A one-dimensional mixture of two Bose gases with contact repulsion

Spinless particles fill an infinite line, with ħ = 1, total density 1 and pair potentials λc δ(x − x′). We bound the ground-state energy per particle, E, at λ = 0.05, 0.2, 1 and 2.

Species | Density | Mass | c with A | c with B
A (boson) | 0.9 | 1 | 5 | 1
B (boson) | 0.1 | 5 | 1 | 8

Bounds on E and e(γ) are rounded outwards (lower ones down, upper ones up). Gaps come from the printed numbers.

A Lieb–Liniger gas of density n, inverse mass μ and coupling g has the energy density μn³e(γ)/2, with γ = g/(μn). Here e rises from γ at weak coupling to π²/3, and is enclosed from its integral equation, at the unrounded γ. The lowest state of any symmetry is bosonic, so this is a lower bound for any set of species that share μ and g. Split H into such pieces, where the μ's of those that hold a species add to at most its 1/mass, and the g's of those that hold a pair to at most its λc. The pieces' energies add to a lower bound.

λ | Piece | n | μ | g | γ | e(γ) ≥ | Energy
0.05 | AB | 1 | 0.199 | 0.05 | 0.251 | 0.20187 | 0.020086
0.05 | A | 0.9 | 0.801 | 0.2 | 0.277 | 0.22037 | 0.064340
0.05 | B | 0.1 | 0.001 | 0.35 | 3500 | 3.2861 | 0.000002
So E ≥ 0.08442.
0.2 | AB | 1 | 0.2 | 0.2 | 1.00 | 0.63914 | 0.06391
0.2 | A | 0.9 | 0.8 | 0.8 | 1.11 | 0.69236 | 0.20189
So E ≥ 0.2658. Unused coupling: BB 1.4.
1 | AB | 1 | 0.2 | 1 | 5.00 | 1.768 | 0.1768
1 | A | 0.9 | 0.8 | 4 | 5.56 | 1.855 | 0.5409
So E ≥ 0.717. Unused coupling: BB 7.
2 | AB | 1 | 0.2 | 2 | 10.0 | 2.3107 | 0.2311
2 | A | 0.9 | 0.8 | 8 | 11.1 | 2.3836 | 0.6951
So E ≥ 0.926. Unused coupling: BB 14.

From above, a group of species shares one Lieb–Liniger wavefunction, with μ averaged over its particles and g over its pairs. Groups that overlap are independent, and add the mean field λc n n′ for each two of their species.

λ | Group | n | μ | g | γ | e(γ) ≤ | Energy
0.05 | A | 0.9 | 1 | 0.25 | 0.278 | 0.220622 | 0.0804167
0.05 | B | 0.1 | 0.2 | 0.4 | 20.0 | 2.72421 | 0.0002724
Mean field adds 0.0045000, so E ≤ 0.08519.
0.2 | A | 0.9 | 1 | 1 | 1.11 | 0.69241 | 0.25238
0.2 | B | 0.1 | 0.2 | 1.6 | 80.0 | 3.1316 | 0.00031
Mean field adds 0.01800, so E ≤ 0.2707.
1 | A | 0.9 | 1 | 5 | 5.56 | 1.856 | 0.6765
1 | B | 0.1 | 0.2 | 8 | 400 | 3.258 | 0.0003
Mean field adds 0.0900, so E ≤ 0.767.
2 | AB | 1 | 0.92 | 8.62 | 9.37 | 2.265 | 1.0419
So E ≤ 1.042.

Method | λ = 0.05 | λ = 0.2 | λ = 1 | λ = 2
E ≥, pieces of one species (0.02 s per λ) | 0.08068 | 0.2526 | 0.676 | 0.869
E ≥, pieces of up to two species (0.02 s) | 0.08442 | 0.2658 | 0.717 | 0.926
E ≤, all independent | 0.08519 | 0.2707 | 0.767 | 1.050
E ≤, one group | 0.08725 | 0.2797 | 0.789 | 1.042
E ≤, all apart | 0.10082 | 0.3092 | 0.816 | 1.047
E ≤, best grouping | 0.08519 | 0.2707 | 0.767 | 1.042
best gap/upper bound | 0.90% | 1.8% | 6.5% | 11%